Charge transfer with three strictly correlated electrons on 8 sites of a simple cubic lattice

A finite lattice model has three electrons, at most one per site. The sites are A (1,0,0), B (2,0,0), C (0,1,0), D (1,0,1), E (7,0,0), F (7,0,1), G (6,1,1), H (6,1,2). The Coulomb pair energy 60/r is rounded to w = 60, 42, 35, 27, 24, 14, 13, 12, 12, 12, 11, 10, 10, 9, 8, 8 at squared distances r² = 1, 2, 3, 5, 6, 18, 21, 25, 26, 27, 30, 36, 37, 40, 50, 51. For 0 ≤ x ≤ 1 the mean occupations are ρ = A 1 − x, B 0.5, C 0.4, D 0.95, E 0.05, F 0.05, G 0.05, H x. A plan is a mixture of configurations (lists of occupied sites) with these means, and V(x) is the least mean repulsion of any plan.

The pair energies are
   B  C  D  E  F  G  H
A 60 42 60 10 10 12 11
B    27 42 12 12 14 13
C       35  8  8 10  9
D          10 10 12 12
E             60 35 24
F                42 35
G                   60

Lower bounds. For a potential u on the sites, let c be the least of repulsion minus summed u over the 56 configurations. Averaging over a plan gives V(x) ≥ c + Σ u_i ρ_i(x), a line of slope u_H − u_A. Each u below is optimal at the stated x, and a configuration that attains c is in brackets.
1. At x = 0, u = (115, 82, 57, 90, 0, 0, 4, 3) has c = 129 − 254 = −125 (ABC) and Σuρ = 264.5 − 112x, so V ≥ 139.5 − 112x.
2. At x = 1, u = (27, 21, 10, 28, 0, 11, 38, 37) has c = 45 − 64 = −19 (AEH) and Σuρ = 70.55 + 10x, so V ≥ 51.55 + 10x.
3. Lines 1 and 2 cross at x ≈ 0.72, where u = (67, 51, 40, 61, 0, 0, 4, 3) has c = 62 − 110 = −48 (ACH) and Σuρ = 166.65 − 64x, so V ≥ 118.65 − 64x.
4. Lines 1 and 3 cross at x ≈ 0.43, where u = (98, 82, 40, 81, 0, 0, 4, 3) has c = 162 − 261 = −99 (ABD) and Σuρ = 232.15 − 95x, so V ≥ 133.15 − 95x.
5. Lines 2 and 3 cross at x ≈ 0.91, where u = (37, 21, 10, 38, 0, 11, 15, 14) has c = 80 − 86 = −6 (ADF) and Σuρ = 88.9 − 23x, so V ≥ 82.9 − 23x.
6. Lines 1 and 4 cross at x ≈ 0.37, where u = (106, 82, 48, 81, 0, 0, 4, 3) has c = 129 − 236 = −107 (ABC) and Σuρ = 243.35 − 103x, so V ≥ 136.35 − 103x.
7. Lines 3 and 4 cross at x ≈ 0.47, where u = (78, 62, 40, 61, 0, 0, 4, 3) has c = 84 − 143 = −59 (ABH) and Σuρ = 183.15 − 75x, so V ≥ 124.15 − 75x.
8. Lines 3 and 5 cross at x ≈ 0.87, where u = (44, 28, 17, 38, 0, 0, 4, 3) has c = 62 − 64 = −2 (ACH) and Σuρ = 101.1 − 41x, so V ≥ 99.1 − 41x.

Upper bounds. At both ends, and wherever the highest line changes, a plan attains it:
x = 0: 0.45 ABD + 0.35 ACD + 0.05 ABC + 0.05 ADE + 0.05 ADF + 0.05 ADG costs 0.45·162 + 0.35·137 + 0.05·129 + 0.05·80 + 0.05·80 + 0.05·84 = 139.5.
Lines 1 and 6, x = 3.15/9 = 0.35: 0.35 ADH + 0.35 BCD + 0.1 ABD + 0.05 ABC + 0.05 ADE + 0.05 ADF + 0.05 ADG costs 0.35·83 + 0.35·104 + 0.1·162 + 0.05·129 + 0.05·80 + 0.05·80 + 0.05·84 = 100.3.
Lines 6 and 4, x = 3.2/8 = 0.4: 0.4 BCD + 0.35 ADH + 0.05 ABD + 0.05 ABH + 0.05 ADE + 0.05 ADF + 0.05 ADG costs 0.4·104 + 0.35·83 + 0.05·162 + 0.05·84 + 0.05·80 + 0.05·80 + 0.05·84 = 95.15.
Lines 4 and 7, x = 9/20 = 0.45: 0.4 ADH + 0.4 BCD + 0.05 ABH + 0.05 ADE + 0.05 ADG + 0.05 BDF costs 0.4·83 + 0.4·104 + 0.05·84 + 0.05·80 + 0.05·84 + 0.05·64 = 90.4.
Lines 7 and 3, x = 5.5/11 = 0.5: 0.35 ADH + 0.35 BCD + 0.1 BDH + 0.05 ACH + 0.05 ADE + 0.05 ADG + 0.05 BDF costs 0.35·83 + 0.35·104 + 0.1·67 + 0.05·62 + 0.05·80 + 0.05·84 + 0.05·64 = 86.65.
Lines 3 and 8, x = 19.55/23 = 0.85: 0.45 BDH + 0.35 CDH + 0.05 ACH + 0.05 ADE + 0.05 ADG + 0.05 BDF costs 0.45·67 + 0.35·56 + 0.05·62 + 0.05·80 + 0.05·84 + 0.05·64 = 64.25.
Lines 8 and 5, x = 16.2/18 = 0.9: 0.45 BDH + 0.4 CDH + 0.05 ADG + 0.05 AEH + 0.05 BDF costs 0.45·67 + 0.4·56 + 0.05·84 + 0.05·45 + 0.05·64 = 62.2.
Lines 5 and 2, x = 31.35/33 = 0.95: 0.45 BDH + 0.4 CDH + 0.05 AEH + 0.05 BDG + 0.05 DFH costs 0.45·67 + 0.4·56 + 0.05·45 + 0.05·68 + 0.05·57 = 61.05.
x = 1: 0.45 BDH + 0.35 CDH + 0.05 BCH + 0.05 DEH + 0.05 DFH + 0.05 DGH costs 0.45·67 + 0.35·56 + 0.05·49 + 0.05·46 + 0.05·57 + 0.05·84 = 61.55.
Mixing neighbouring plans attains it in between, so V is exact throughout. Its greatest sag below its end-to-end chord is 14.02, and relative to that the largest gap was 98% with 2 lines, 10% with 3 or 4 and 3.6% with 5 to 7.

At a kink two potentials are optimal, so their difference stops a combination of counts n from fluctuating:
x | slope | in every optimal plan
0.35 | −112 → −103 | n(ACD) = 2
0.4 | −103 → −95 | n(AC) = 1
0.45 | −95 → −75 | n(ABD) = 2
0.5 | −75 → −64 | n(AB) = 1
0.85 | −64 → −41 | n(EFGH) = 1
0.9 | −41 → −23 | 18n(FGH) + 7n(DE) = 25
0.95 | −23 → 10 | 23n(GH) − 10n(AD) = 13
For any bias b between −23 and 10, V(x) − bx is least at x = 0.95.